Weighted cluster bounds for the infinite-U Hubbard model on a branched chain with four sites per cell at n = 1/4

Spin-½ electrons move on an infinite one-dimensional lattice with sites A, B, C and D in each cell, and the operators c are projected so that no site is doubly occupied. Each cell's bonds, with the far end's cell offset in brackets, are of three types:
  α: A–C
  β: A–D
  γ: B–D, D–B(1)
Coordination numbers are 2 for A and B, 1 for C, and 3 for D.

  H = −Σ_bonds t T_ij,

with T_ij = Σ_σ (c†_iσ c_jσ + h.c.) and n_i = n_i↑ + n_i↓. Here t = 1. There are n = 1/4 electrons per site, or 1 per cell, and e is the ground-state energy per site. How well do clusters of 2 to 10 sites bound e from below?

Bounds are rounded outwards (lower ones down, upper ones up), and levels are rounded down unless marked “about”; a tiny safety margin can shift even round values. Unless stated otherwise, gaps and percentages come from the printed numbers.

Single bonds. Sharing each site's terms equally among its bonds writes H − μ Σ n_i, with μ = −2.4, as a sum of two-site operators h.
  α, 1 per cell (1 = A, 2 = C): h = −T_12 + 1.2 n_1 + 2.4 n_2. With N = 0 to 2 electrons the lowest levels are 0, 1.8 − 0.2√34 ≥ 0.6338 and 3.6.
  β, 1 per cell (1 = A, 2 = D): h = −T_12 + 1.2 n_1 + 0.8 n_2. The levels are 0, 1 − 0.2√26 ≥ −0.0199 and 2.
  γ, 2 per cell (1 = B, 2 = D): the same h as β.
A cell has ⟨Σ n_i⟩ = 1, so e ≥ [0 − 0.0199 + 2 × (−0.0199) − 2.4]/4 ≥ −0.6150.

Upper bounds come from trial states. Uncorrelated sites, filled at random, have energy 0. A Fermi sea with one fixed spin direction on each site (a net spin of 0.12 per site) gives e ≤ −0.46197. Matrix-product states of bond dimension 16, 40 and 100 give e ≤ −0.46356, −0.46372 and −0.46373. A gap is the distance from a lower bound to −0.46373, relative to the energy 0.46373 gained over the uncorrelated sites.

Anderson's clusters. Averaging a ground state over the lattice's symmetries keeps its energy and gives equivalent terms equal means. So if a cluster operator h has the same total coefficient, for each type of term, as one cell of H − μ Σ n_i, then 4e − μ = ⟨h⟩, which is at least the lowest level λ of h over all sectors of particle number and Sᶻ. Each bound has its own best μ, and a cluster's means refer to a mixture of the lowest states of h with the right density. Several clusters (I, II, …) may share h, and then their λ add. In equal sharing, each of them counts once for every symmetric copy that it has per cell. The table gives the lower bound on e when each total is shared equally, and when the shares are optimized. Sites are named by position, so B1 is site B of cell 1.
row | sites | bonds | largest sector | equal weights | optimized | gap | seconds
(a) | A0 C0 D0; A0 B0 D0 | 1α 1β; 1β 1γ | 6 | −0.62629 | −0.57207 | 23% | <0.1
(b) | A0 C0 D0; D0 B1 D1 | 1α 1β; 2γ | 6 | −0.55754 | −0.55144 | 19% | <0.1
(c) | A0 B0 C0 D0 | 1α 1β 1γ | 12 | −0.57207 | −0.57207 | 23% | <0.1
(d) | A0 B0 C0 D0 B1 | 1α 1β 2γ | 30 | −0.49890 | −0.49890 | 7.6% | <0.1
(e) | A0 C0 D0 A1 B1 D1 | 1α 2β 2γ | 90 | −0.50595 | −0.49201 | 6.1% | 0.1
(f) | A0 B0 C0 D0 B1 D1 | 1α 1β 3γ | 90 | −0.50405 | −0.48279 | 4.1% | <0.1
(g) | A0 C0 D0 A1 B1 C1 D1 | 2α 2β 2γ | 210 | −0.49069 | −0.49069 | 5.8% | <0.1
(h) | D0 A1 B1 C1 D1 B2 D2 | 1α 1β 4γ | 210 | −0.50188 | −0.48162 | 3.9% | 0.2
(i) | A0 B0 C0 D0 A1 B1 C1 D1 | 2α 2β 3γ | 560 | −0.49788 | −0.48279 | 4.1% | 0.4
(j) | A0 B0 C0 D0 A1 B1 C1 D1 B2 | 2α 2β 4γ | 1680 | −0.48406 | −0.47353 | 2.1% | 0.6
(k) | A0 C0 D0 A1 B1 C1 D1 A2 B2 D2 | 2α 3β 4γ | 4200 | −0.48437 | −0.47279 | 2.0% | 16
(l) | A0 B0 C0 D0 A1 B1 C1 D1 B2 D2 | 2α 2β 5γ | 4200 | −0.48983 | −0.47021 | 1.4% | 17
With equal weights (c), (e), (f), (h), (i), (k) and (l) each lose to some smaller cluster. Optimized, (f) with 6 sites beats every equal-weight row.

Number the sites as listed, from 1. Row (a) has bonds α 12, β 13 in I and β 13, γ 23 in II. Its optimized weights, at μ = −2.29, round to
  h on I = −T_12 − 0.29 T_13 + 0.97 n_1 + 2.29 n_2 + 0.16 n_3.
  h on II = −0.71 T_13 − 2 T_23 + 1.32 n_1 + 2.29 n_2 + 2.13 n_3.
With 0, 1, 2, … electrons the lowest levels are about 0.000, 0.002, 0.58, 3.42 on I; 0.000, 0.001, 1.45, 5.74 on II. The proved minima give e ≥ [−0.00001 − 0.00001 − 2.29]/4 ≥ −0.57251. A separate certificate, not shown, has less rounded coefficients, and its own minima over all particle numbers give −0.57207.

Row (e) has bonds α 12, β 13 46, γ 35 56. Its optimized weights, at μ = −1.4, round to
  h = −T_12 − 0.62 T_13 − 0.38 T_46 − 1.05 T_35 − 0.95 T_56 + 1.1 n_1 + 0.3 n_4 + 1.4 n_5 + 1.4 n_2 + 0.78 n_3 + 0.62 n_6.
The levels are about 0.00, −0.568, −0.568, −0.19, 0.73, 2.94, 5.60. The proved minimum gives e ≥ [−0.56805 − 1.4]/4 ≥ −0.49202. A separate certificate with less rounded coefficients gives −0.49201.

Row (f) has bonds α 13, β 14, γ 24 45 56. Its optimized weights, at μ = −1.29, round to
  h = −T_13 − T_14 − 0.51 T_24 − 0.97 T_45 − 0.52 T_56 + 1.29 n_1 + 0.25 n_2 + 1.04 n_5 + 1.29 n_3 + 1.04 n_4 + 0.25 n_6.
The levels are about 0.00, −0.642, −0.641, −0.35, 0.48, 2.33, 5.16. The proved minimum gives e ≥ [−0.64162 − 1.29]/4 ≥ −0.48291. A separate certificate with less rounded coefficients gives −0.48279.

Row (j) has bonds α 13 57, β 14 58, γ 24 46 68 89. In its certificate, at μ = −1.07, h is the sum over rows of the coefficient times the average of the operators.
operators | equal share | mean at equal shares (uncertified) | optimized coefficient, rounded
T_ij on γ bonds, total −2:
  T_24, T_89 | 1/2 | 0.52 | −0.52
  T_46, T_68 | 1/2 | 0.50 | −1.48
n_i on B, total 1.07:
  n_2, n_9 | 2/3 | 0.18 | 0.09
  n_6 | 1/3 | 0.29 | 0.98
The terms that leave no choice add −(T_13 + T_57)/2 − (T_14 + T_58)/2 + 1.07(n_1 + n_5)/2 + 1.07(n_3 + n_7)/2 + 1.07(n_4 + n_8)/2.
The levels are about 0.00, −0.57, −0.824, −0.824, −0.776, −0.54, 0.06, 1.09, 2.35, 4.28. The proved minimum gives e ≥ [−0.82414 − 1.07]/4 ≥ −0.47354. A separate certificate with less rounded coefficients gives −0.47353. Equal weights let ⟨n_6⟩ exceed ⟨n_2⟩ by 0.11, and the optimum brings both to about 0.24.

Reweighting (j) gains 0.01053, or 52% of its gap at equal weights. By the unrounded bounds of separate runs, reweighting only n_i gives 18% of that gain and only T_ij gives 1%.

The gap 0.00980 of (j) splits among the terms of H by the difference of their uncertified means:
term | coefficient per site | mean in the bound | in the best trial state | part of the gap
T_ij on α bonds | −0.25 | 0.3332 | 0.3428 | −0.0024
T_ij on β bonds | −0.25 | 0.5809 | 0.6246 | −0.0109
T_ij on γ bonds | −0.5 | 0.4900 | 0.4438 | 0.0231

Result: −0.47021 ≤ e ≤ −0.46373, a gap of 1.4%. The lower bound comes from row (l), by a separate certificate that is not shown.